Local-energy lower bounds in the ³S sector of (μ⁻, μ⁻, ⁷Li)

Particles 1 and 2 are muons of mass 1, and 3 is a ⁷Li nucleus of mass 61.84, idealized as nonrelativistic point charges in continuous space. With ħ, e and the muon's mass set to 1,
H = p₁²/2 + p₂²/2 + p₃²/123.68 − 3/r₁ − 3/r₂ + 1/r₁₂,
where r₁ and r₂ are measured from particle 3 and p₃ = −p₁ − p₂.
The ³S sector has L = 0, even parity and antisymmetry in the positions of 1 and 2. Its continuum starts at E∞ = −4.42838956…, the 1s energy of (μ⁻, ⁷Li), whose reduced mass is about 0.9841. Bound the bottom E₁ of its spectrum from below without knowing any higher level, with gaps relative to the binding energy B = E∞ − E₁.

Bounds and the final range are rounded outwards (lower ends down, upper ends up). Gaps come from the printed numbers.

Barta's inequality. Exchange symmetry forces a node on r₁ = r₂. Take φ = N exp(−S) with N = (r₂² − r₁²), which needn't be normalizable. Writing ψ = φf gives ⟨H⟩ = ∫ |φ|² Σᵢ|∇ᵢf|²/(2mᵢ) + ⟨Hφ/φ⟩, so E₁ is at least the infimum of the local energy Hφ/φ = V + Σᵢ(ΔᵢS − |∇ᵢS|² + 2∇ᵢS·∇ᵢN/N)/(2mᵢ), as the kinetic energy annihilates N. The poles of the potential V cancel if S's slope in each distance is exactly that pair's reduced mass times its attraction, divided by 1 plus the order of N's zero where that pair meets, here (1546/1571) × 3 and −0.5 × 1/2. That gives S₀ ≈ 2.95226r₁ + 2.95226r₂ − 0.25r₁₂ and, with θᵢ the angle at particle i,
Hφ/φ ≈ −8.9193 + 0.7381 cos θ₁ + 0.7381 cos θ₂ − 0.1409 cos θ₃ + (6 + 0.0954806 cos θ₃)/(r₁ + r₂),
whose last term is positive and vanishes far out. The rest is least on a straight line, since a stationary triangle would need all three cosines' coefficients to share a strict sign. With particle 1, 2 or 3 in the middle it is −9.0602, −9.0602 or −7.3022, so E₁ ≥ −9.07. Dropping the repulsion and p₃² gives −5.625, which is better. From above, 142 Hylleraas terms give E₁ ≤ −5.02916, which sets the scale B ≈ 0.6008.

Cubic corrections. Take S = S₀ + P/(ℓ² + r₁² + r₂²) with ℓ = 6, where the cubic P leaves those slopes unchanged wherever two particles meet. Hφ/φ is concave in P, so the best P solves a convex problem. Its terms were dropped one at a time, always the one least missed on a sample of triangles. The table admits them in the reverse order, and gives the best bound so far:
term added | E₁ ≥ | gap/B
(r₁³ + r₂³) | −7.37 | 3.9
(r₁ + r₂)(r₁r₂ − r₁₂²) | −6.56 | 2.5
r₁₂³ | −6.13 | 1.8
r₁₂² | −5.749 | 1.2
(r₁² + r₂²) | −5.607 | 0.96
[r₁r₂(r₁ + r₂ − r₁₂) + r₁₂(r₁² + r₂²)/2] | −5.547 | 0.86
With all the terms, ℓ = 0.5 gives −6.29, ℓ = 1 gives −6.12 and ℓ = 3 gives −5.684.

Certificates. Clearing denominators turns Hφ/φ − E into a polynomial of degree 12, and its Bernstein coefficients are checked to be nonnegative on boxes of size and shape that cover all triangles, however large. With P's coefficients rounded, which can cost a little,
P = −1.7(r₁³ + r₂³) proves E₁ ≥ −7.37;
P = −2.2(r₁³ + r₂³) − 0.11(r₁ + r₂)(r₁r₂ − r₁₂²) proves E₁ ≥ −6.56;
P = −4.6(r₁² + r₂²) + 1.9r₁₂² − 2.4(r₁³ + r₂³) − 0.59r₁₂³ − 0.85(r₁ + r₂)(r₁r₂ − r₁₂²) proves E₁ ≥ −5.632. On a few triangles, the local energy of S₀ compares as follows with that for the last P, whose three parts use the unrounded slopes:
r₁, r₂, r₁₂ | Hφ/φ for S₀ | S's three slopes | V | terms linear in S | quadratic term | Hφ/φ
2, 4, 4 | −7.12 | 2.16, 0.767, 0.244 | −2.000 | 0.875 | −3.036 | −4.161
2, 10, 8 | −8.55 | 2.69, −0.0434, 0.324 | −1.675 | 1.262 | −2.896 | −3.309
4, 6, 8 | −7.13 | 1.81, 0.544, 0.354 | −1.13 | −0.03 | −2.54 | −3.70
4, 20, 20 | −7.89 | 3.05, 0.256, 0.157 | −0.85 | 0.74 | −4.86 | −4.97
8, 10, 2 | −8.72 | 1.41, 0.729, 0.0586 | −0.18 | 0.14 | −1.26 | −1.30
12, 16, 20 | −7.67 | 1.73, 0.634, 0.484 | −0.388 | −0.058 | −2.696 | −3.142

What holds the cubic bound down at ℓ = 6. The dual optimum (uncertified) is a distribution over the triangles where Hφ/φ is least, here with r₁ ≤ r₂. Each row merges nearby triangles and shows the heaviest:
weight | r₁, r₂, r₁₂
41% | infinitely large, as ≈ 0 : 1.00 : 1.00 (flat)
36% | 9.7, 36.3, 45.5
19% | 0.14, 2.27, 2.13 (flat)
4% | 1.50, 1.49, 2.99 (flat)
< 1% | all others

Higher degrees. Take S = S₀ + P/(ℓ² + r₁² + r₂²)ⁿ, with P of degree 2n + 1 and ℓ from a coarse scan:
n | coefficients | ℓ | E₁ ≥ | gap/B | seconds
1 | 6 | 6 | −5.547 | 0.86 | 0.5
2 | 23 | 4 | −5.0769 | 0.079 | 3
3 | 55 | 3 | −5.03651 | 0.012 | 10
4 | 106 | 3 | −5.03092 | 0.0029 | 60
So −5.03092 ≤ E₁ ≤ −5.02916. The binding energy lies between 0.60077 and 0.60254.